The mass polarization in the lowest ⁴D level of Fe²³⁺, from bounds on energies

Fe²³⁺ has three electrons around a clamped point nucleus of charge Z = 26. In the continuum, H = Σᵢ(pᵢ²/2 − 26/rᵢ) + Σᵢ<ⱼ 1/rᵢⱼ hartree. The sector ⁴D has spin 3/2, L = 2 and even parity, with multiplets at E₁ ≤ E₂ ≤ …. Enclose the mean of A = Σᵢ<ⱼ pᵢ·pⱼ in the exact state at E₁.

Bounds, including the one on the percentage change in the shift, are rounded outwards (lower ones down, upper ones up). Widths and that change come from the printed bounds.

Let E(s) be the lowest ⁴D level of H + sA. Using the exact state as a trial function for it gives E(s) ≤ E₁ + s⟨A⟩. So an upper bound on E₁ and a lower bound on E(s) confine ⟨A⟩, from below if s > 0 and from above if s < 0. With 300 Gaussians exp(−Σ aᵢⱼ rᵢ·rⱼ) times (uₓ + iu_y)(vₓ + iv_y), with u and v linear in the rᵢ, projected on ⁴D, E₁ ≤ −450.0621. That state has ⟨A⟩ = 3.646, which isn't a bound. A separate calculation gives E₁ ≥ −450.065 and E₂ ≥ −449.437.

With T the kinetic energy, (Σpᵢ)² ≥ 0 gives A ≥ −T, and Σ(pᵢ − pⱼ)² ≥ 0 gives A ≤ 2T. The virial theorem has ⟨T⟩ = −E₁, so for free −450.065 ≤ ⟨A⟩ ≤ 900.130.

Temple's inequality for H + sA needs a lower bound ρ on its second level. The kinetic energy T + sA is at least (1 − s)T for s > 0, and (1 − 2|s|)T for s < 0. By dilation, −449.437 divided by the same factor will do. It sinks to −450.0621 at s = 0.0014 and s = −6.9×10⁻⁴, which limits the steps. We reoptimize the Gaussians for each s, and use the form of the inequality that weights the residual by inverse kinetic energy, in ball arithmetic. The sixth column is the width of E(s)'s enclosure divided by the size of s.
s | ρ | E(s) ≤ | E(s) ≥ | ⟨A⟩ | width per step | seconds
−0.0003 | −449.707 | −450.0633 | −450.1211 | ≤ 197 | 190 | 33
−0.0001 | −449.527 | −450.0625 | −450.1017 | ≤ 396 | 390 | 32
−0.00003 | −449.464 | −450.0623 | −450.0989 | ≤ 1227 | 1200 | 29
−0.00001 | −449.446 | −450.0622 | −450.0977 | ≤ 3560 | 3600 | 30
0.00001 | −449.442 | −450.0621 | −450.0974 | ≥ −3530 | 3500 | 30
0.00003 | −449.451 | −450.0620 | −450.0970 | ≥ −1164 | 1200 | 31
0.0001 | −449.482 | −450.0618 | −450.0994 | ≥ −373 | 380 | 29
0.0003 | −449.572 | −450.0611 | −450.1052 | ≥ −144 | 150 | 30

The best steps are 0.0003 and −0.0003, so −144 ≤ ⟨A⟩ ≤ 197, a width of 76% of the kinetic energy. At s = 0 the same inequality gives E₁ ≥ −450.0973, a width of only 0.035.

To first order a nucleus of mass M shifts the level by ⟨(Σpᵢ)²⟩/2M = (−E₁ + ⟨A⟩)/M. With −450.065 ≤ E₁ ≤ −450.0621, the numerator lies in [306, 648]. The sign of ⟨A⟩ isn't decided, but it changes the shift that reduced masses alone would give by at most 44%.